Cutting planes from counting electrons and coupling spins: 6 electrons in 6 orbitals of ketene with its C2–O bond stretched to 2.00 Å

Ketene (C₂H₂O, SMILES C=C=O, with its heavy atoms numbered from the left), with its C2–O bond stretched from 1.16 to 2.00 Å. It lies in the yz plane. Bond lengths in Å: C1–C2 1.29. We keep 6 electrons in 6 localized RHF/6-31G orbitals, and freeze the other 16. Filled in the mean field: 1 = σ(C2–O), 2 = py(O), 3 = πx(C1–C2). Empty: 4 = py(C2), 5 = πx*(C1–C2), 6 = σ*(C2–O).

H = Σ h_pq E_pq + ½ Σ (pq|rs)(E_pq E_rs − δ_qr E_ps), where E_pq = a_p†a_q + b_p†b_q, and a and b annihilate up and down electrons. Our bounds are for this finite model, defined by these rounded integrals, with h_pq = h_qp, (pq|rs) = (qp|rs) = (rs|pq) and all others zero. All energies are in millihartree.
h11 = −2629, h22 = −2344, h33 = −2028, h44 = −2190, h55 = −1826, h66 = −2370, h16 = 24, h24 = 2, h35 = 320
(11|11) = 614, (11|22) = 357, (11|33) = 376, (11|44) = 526, (11|55) = 425, (11|66) = 430, (22|22) = 768, (22|33) = 197, (22|44) = 261, (22|55) = 216, (22|66) = 673, (33|33) = 463, (33|44) = 427, (33|55) = 472, (33|66) = 236, (44|44) = 601, (44|55) = 462, (44|66) = 318, (55|55) = 505, (55|66) = 263, (66|66) = 735
(12|12) = 8, (13|13) = 30, (14|14) = 76, (15|15) = 50, (16|16) = 95, (24|24) = 13, (25|25) = 1, (26|26) = 36, (34|34) = 14, (35|35) = 143, (36|36) = 5, (45|45) = 19, (46|46) = 13, (56|56) = 9
(11|16) = 89, (11|24) = 18, (11|35) = −134, (22|16) = −128, (22|24) = −69, (22|35) = −47, (33|16) = 71, (33|24) = 22, (33|35) = 5, (44|16) = 107, (44|24) = 33, (44|35) = −106, (55|16) = 84, (55|24) = 24, (55|35) = −13, (66|16) = −117, (66|24) = −50, (66|35) = −67
(12|14) = 13, (12|26) = −13, (12|46) = 6, (13|15) = −37, (13|36) = 11, (13|56) = −15, (14|26) = 1, (14|46) = 30, (15|36) = −14, (15|56) = 20, (16|24) = 28, (16|35) = −34, (23|34) = 1, (23|45) = −1, (24|35) = −6, (25|34) = −1, (25|45) = 2, (26|46) = −4, (34|45) = −14, (36|56) = −6

How far can a lower bound on the energy E of the lowest singlet be raised by linear inequalities that can be derived by hand, with no new matrix conditions? The variational 2-RDM (two-electron reduced density matrix) lower bound, or bootstrap, is a semidefinite program. Its unknowns are the one- and two-body moments (expectation values), and it minimizes ⟨H⟩ under conditions that the true state meets. The moments that it finds, the minimizer, need not be those of any state. They can be taken real, and averaged over spin rotations and the changes of orbitals' signs that leave H unchanged. We start with the sum rules ⟨N⟩ = 6, ⟨E_pq N⟩ = 6⟨E_pq⟩ and ⟨S²⟩ = 0, and with ⟨O†O⟩ ≥ 0 for every O that removes two electrons (the P condition), adds two (Q) or moves one (G). At each step we try several further conditions, and keep the cheapest that gains at least two thirds as much as the best.

For orbital 1, say, n1 = E11, m1 = 2 − n1, S1 is its spin, and z1, s1 and d1 project on zero, single and double occupation. A configuration lists the number of electrons in each orbital. The upper bound comes from a trial state, here the lowest singlet eigenvector, at −8592.661. Its main configurations, with their weights rounded down, are 222000 68.4%, 112101 13.2%, 212100 8.5%, 220020 2.7%, 202002 1.7%, 122001 1.3%. Numbers are computed in floating point unless they are called proved. Proved bounds are rounded outwards. Unproved energies and gains can be off by 1 in their last digit, as we round them so that they add up. Working uses the printed numbers, an expectation value given without working uses the unrounded moments, and a 0 may be a small number rounded.

Step 1. P, Q and G give −8619.099, which leaves a gap of 26.438. We show a few of the moments, rounded, in units of 10⁻³. We mostly pick ones that differ a lot from the trial state's, or that a test below depends on.
moment | meaning | trial state | minimizer
d5 | πx*(C1–C2) doubly occupied | 40 | 54
z1 | σ(C2–O) empty | 15 | 48
m1m2 | holes in σ(C2–O) times holes in py(O) | 152 | 219
m3n4 | holes in πx(C1–C2) times electrons in py(C2) | 29 | 134
S2·S3 | spin correlation of py(O) and πx(C1–C2) | −1 | −36
S5·S6 | spin correlation of πx*(C1–C2) and σ*(C2–O) | −7 | −20
E61² | a pair from σ(C2–O) to σ*(C2–O) | −157 | −286
Against the trial state, the minimizer changes the terms of H that move no electrons by +6.39. Among the others, it saves most on moving a pair from σ(C2–O) to σ*(C2–O) (−12.23), then a pair from σ(C2–O) to py(C2) (−7.67), then a pair from πx(C1–C2) to πx*(C1–C2) (−5.52).
With K = n4 + n5 + n6 electrons excited, ⟨K(K − 1)⟩/⟨K⟩ would be 1 for double excitations alone. It is 1.01 in the trial state and 1.56 in the minimizer, whose excitations come in larger bunches.

To find the numbered tests, we scan thousands of simple inequalities at the minimizer, and pick a few that it breaks, favouring short ones with a large estimated gain. For contrast, we sometimes add one that it meets.

(1) The spin of πx*(C1–C2) can't pair fully with py(O) and σ*(C2–O) at once. They have spin j ≤ 1, and its product with a spin ½ is at least −(j + 1)/2. So S5·(S2 + S6) ≥ −s5.
⟨s5 + S2·S5 + S5·S6⟩ = 7 + (−9) + (−20) = −22, which is impossible. The trial state gives 3.8. Mixing in 22/25.8 ≈ 85% of the trial state would repair it, so alone it can close at most that much of the gap.

(2) An orbital that is empty or doubly occupied acts as a spin ½ (Anderson's pseudospin), which adding a pair flips. W = ¼[(n1 − 1)(n2 − 1) + (E12² + E21²)] is a product of the pseudospins of σ(C2–O) and py(O). It is ¼ or −¾ if neither is singly occupied, and otherwise 0. So W ≤ ¼(1 − s2).
⟨¼(1 − s2) − W⟩ = ⟨¼ m1 + ½ z2 − ¼ m1m2 − ½ E21²⟩ = ¼(219) + ½(18) − ¼(219) − ½(47) = −14.5, which is impossible. The trial state gives 8.1. So alone it can close at most 14.5/22.6 ≈ 64% of the gap.

(3) W = 3 S1·S6 − 5 S1·S4 vanishes unless σ(C2–O) has an unpaired electron. If only orbital 6 has one too, W ≥ −9/4, and if only 4 has, W ≥ −5/4. If both have, W is −½ in the quartet and −3 or 4 in the doublets. So W ≥ −3 s1.
⟨3 s1 + 3 S1·S6 − 5 S1·S4⟩ = 3(122) + 3(−101) − 5(38) = −127, which is impossible. The trial state gives 38. So alone it can close at most 127/165 ≈ 77% of the gap.

A condition's cost is its number of Lagrange multipliers: one for an equation or inequality, and r(r + 1)/2 for each spin block with r rows, which makes 2034 for P, Q and G. Its gain is the rise in the bound when we add it and solve again.
condition | cost | gain
(1) alone | 1 | 0.798
(2) alone | 1 | 1.536
(3) alone | 1 | 1.565
(2) for every choice of orbitals | 30 | 1.536
(1) for every choice of orbitals | 60 | 1.468
(3) for every choice of orbitals | 120 | 2.780
We keep (3) for every choice of orbitals, and the gap falls to 23.658.

Step 2.
moment | meaning | trial state | minimizer
m1m3 | holes in σ(C2–O) times holes in πx(C1–C2) | 27 | 131
m3n4 | holes in πx(C1–C2) times electrons in py(C2) | 29 | 131
m3n5 | holes in πx(C1–C2) times electrons in πx*(C1–C2) | 170 | 217
n4n6 | electrons in py(C2) times electrons in σ*(C2–O) | 152 | 289
E61² | a pair from σ(C2–O) to σ*(C2–O) | −157 | −254
⟨K(K − 1)⟩/⟨K⟩ is 1.65, against 1.01 in the trial state.

(4) Let T = S2 + S4 + S5, the spin of py(O), py(C2) and πx*(C1–C2), and X = s2 − s4 − s5. If just 2 is singly occupied, X = 1 and a spin is left over, so T² ≥ ¾. Otherwise X ≤ 0. So T² ≥ ¾X.
⟨T² − ¾X⟩ = ⟨(3/2) s4 + (3/2) s5 + 2 S2·S4 + 2 S2·S5 + 2 S4·S5⟩ = (3/2)(262) + (3/2)(11) + 2(−190) + 2(−7) + 2(2) = 19.5, so it holds. The trial state gives 60.

(5) X = n4 + n5 − m3, the electrons in πx(C1–C2), py(C2) and πx*(C1–C2) less 2, takes integer values, so X² ≥ X.
⟨X⟩ = ⟨n4 + n5 − m3⟩ = 301 + 115 − 127 = 289
⟨X²⟩ = ⟨m3 + n4 + n5 + 2 z3 + 2 d4 + 2 d5 − 2 m3n4 − 2 m3n5 + 2 n4n5⟩ = 127 + 301 + 115 + 2(50) + 2(20) + 2(52) − 2(131) − 2(217) + 2(89) = 269
⟨½X(X − 1)⟩ = ½(269) − ½(289) = −10, which is impossible. The trial state gives 8.1. So alone it can close at most 10/18.1 ≈ 55% of the gap.

(6) An odd number of electrons in πx(C1–C2), py(C2) and πx*(C1–C2) leaves a net spin. With Y = m3 − n4 − n5 + 1 and T = S3 − S4 − S5, Y + 2Tz is odd, so its square is at least 1, and averaging over rotations gives 3Y² + 4T² ≥ 3.
⟨Y²⟩ = ⟨1 + 3 m3 − n4 − n5 + 2 z3 + 2 d4 + 2 d5 − 2 m3n4 − 2 m3n5 + 2 n4n5⟩ = 1000 + 3(127) − 301 − 115 + 2(50) + 2(20) + 2(52) − 2(131) − 2(217) + 2(89) = 691
⟨T²⟩ = ⟨¾ s3 + ¾ s4 + ¾ s5 − 2 S3·S4 − 2 S3·S5 + 2 S4·S5⟩ = ¾(28) + ¾(262) + ¾(11) − 2(10) − 2(2) + 2(2) ≈ 206
⟨3Y² + 4T² − 3⟩ = 3(691) + 4(206) − 3000 = −103, which is impossible. The trial state gives 80. So alone it can close at most 103/183 ≈ 56% of the gap.

(7) W = ¼[(n4 − 1)(n6 − 1) + (E46² + E64²)] is a product of the pseudospins of py(C2) and σ*(C2–O). It is ¼ or −¾ if neither is singly occupied, and otherwise 0. So W ≤ ¼(1 − s4).
⟨¼(1 − s4) − W⟩ = ⟨¼ n6 + ½ d4 − ¼ n4n6 − ½ E64²⟩ = ¼(288) + ½(20) − ¼(289) − ½(35) = −7.75, which is impossible. The trial state gives 10.6. So alone it can close at most 7.75/18.35 ≈ 42% of the gap.

condition | cost | gain
(5) alone | 1 | 0.224
(6) alone | 1 | 0.205
(7) alone | 1 | 0.098
(2) alone | 1 | 0.962
(5), (6) and (7) | 3 | 0.277
(5) for every choice of orbitals | 20 | 0.224
(7) for every choice of orbitals | 30 | 1.084
(2) for every choice of orbitals | 30 | 1.084
(4) for every choice of orbitals | 60 | 0.000
(6) for every choice of orbitals | 60 | 0.251
We keep (2) alone, and the gap falls to 22.696.

Step 3.
moment | meaning | trial state | minimizer
n6 | electrons in σ*(C2–O) | 217 | 287
m1m3 | holes in σ(C2–O) times holes in πx(C1–C2) | 27 | 121
m3n4 | holes in πx(C1–C2) times electrons in py(C2) | 29 | 121
E61 | an electron from σ(C2–O) to σ*(C2–O) | −256 | −291
E31² | a pair from σ(C2–O) to πx(C1–C2) | 12 | 47
⟨K(K − 1)⟩/⟨K⟩ is 1.53, against 1.01 in the trial state.

(8) W = ¼[(n1 − 1)(n3 − 1) + (E13² + E31²)] is a product of the pseudospins of σ(C2–O) and πx(C1–C2). It is ¼ or −¾ if neither is singly occupied, and otherwise 0. So W ≤ ¼(1 − s1).
⟨¼(1 − s1) − W⟩ = ⟨¼ m3 + ½ z1 − ¼ m1m3 − ½ E31²⟩ = ¼(125) + ½(32) − ¼(121) − ½(47) = −6.5, which is impossible. The trial state gives 17.4. So alone it can close at most 6.5/23.9 ≈ 27% of the gap.

(9) An odd number of electrons in πx(C1–C2), py(C2) and πx*(C1–C2) leaves a net spin. With Y = m3 − n4 − n5 + 1 and T = S3 − S4 + S5, Y + 2Tz is odd, so 3Y² + 4T² ≥ 3.
⟨Y²⟩ = ⟨1 + 3 m3 − n4 − n5 + 2 z3 + 2 d4 + 2 d5 − 2 m3n4 − 2 m3n5 + 2 n4n5⟩ = 1000 + 3(125) − 293 − 117 + 2(52) + 2(19) + 2(53) − 2(121) − 2(219) + 2(81) = 695
⟨T²⟩ = ⟨¾ s3 + ¾ s4 + ¾ s5 − 2 S3·S4 + 2 S3·S5 − 2 S4·S5⟩ = ¾(22) + ¾(255) + ¾(11) − 2(7) + 2(2) − 2(2) = 202
⟨3Y² + 4T² − 3⟩ = 3(695) + 4(202) − 3000 = −107, which is impossible. The trial state gives 104. So alone it can close at most 107/211 ≈ 51% of the gap.

condition | cost | gain
(8) alone | 1 | 0.122
(9) alone | 1 | 0.236
(8) and (9) | 2 | 0.352
(5), (6) and (7) | 3 | 0.396
(8) for every choice of orbitals | 30 | 0.122
(7) for every choice of orbitals | 30 | 0.122
(9) for every choice of orbitals | 60 | 0.236
The last addition has cut the gain of (7) for every choice of orbitals from 1.084 to 0.122. We keep (8) and (9), and the gap falls to 22.344.

In one more step we solve with 7 conditions, but the one that we would keep narrows the gap by under 1%. We stop without it.

Erdahl's T1 condition is ⟨O†O + OO†⟩ ≥ 0 for any sum O of products of three annihilators. The three-body terms cancel. T2 is like T1, but for products of a creator followed by two annihilators. T2′ extends T2 by letting each of its two squares add its own single annihilators, on any of the same orbitals, to O.
These three additions cost 123, and close 15% of the gap. Leaving out each addition in turn would lose 2.250, 1.092 and 0.352. For comparison, P, Q and G would leave 9.984 with all of T1 at a cost of 2695, or 2.188 with all of T2′ at a cost of 30201. On top of all of T2′, our inequalities would add next to nothing.

For the conditions that we kept, the Lagrange multipliers write H as a constant plus terms with nonnegative expectation values (a sum-of-squares certificate, too long to print). Rounding them and the trial state, checking in exact arithmetic and rounding the result outwards proves −8615.006 ≤ E ≤ −8592.660.
Evaluating the certificate in the trial state shows where the remaining gap is, rounded so as to add up: 1.796 in P, 1.918 in Q, 15.336 in G, 1.223 in (3) for every choice of orbitals, 1.086 in (2) and 0.985 in (8) and (9).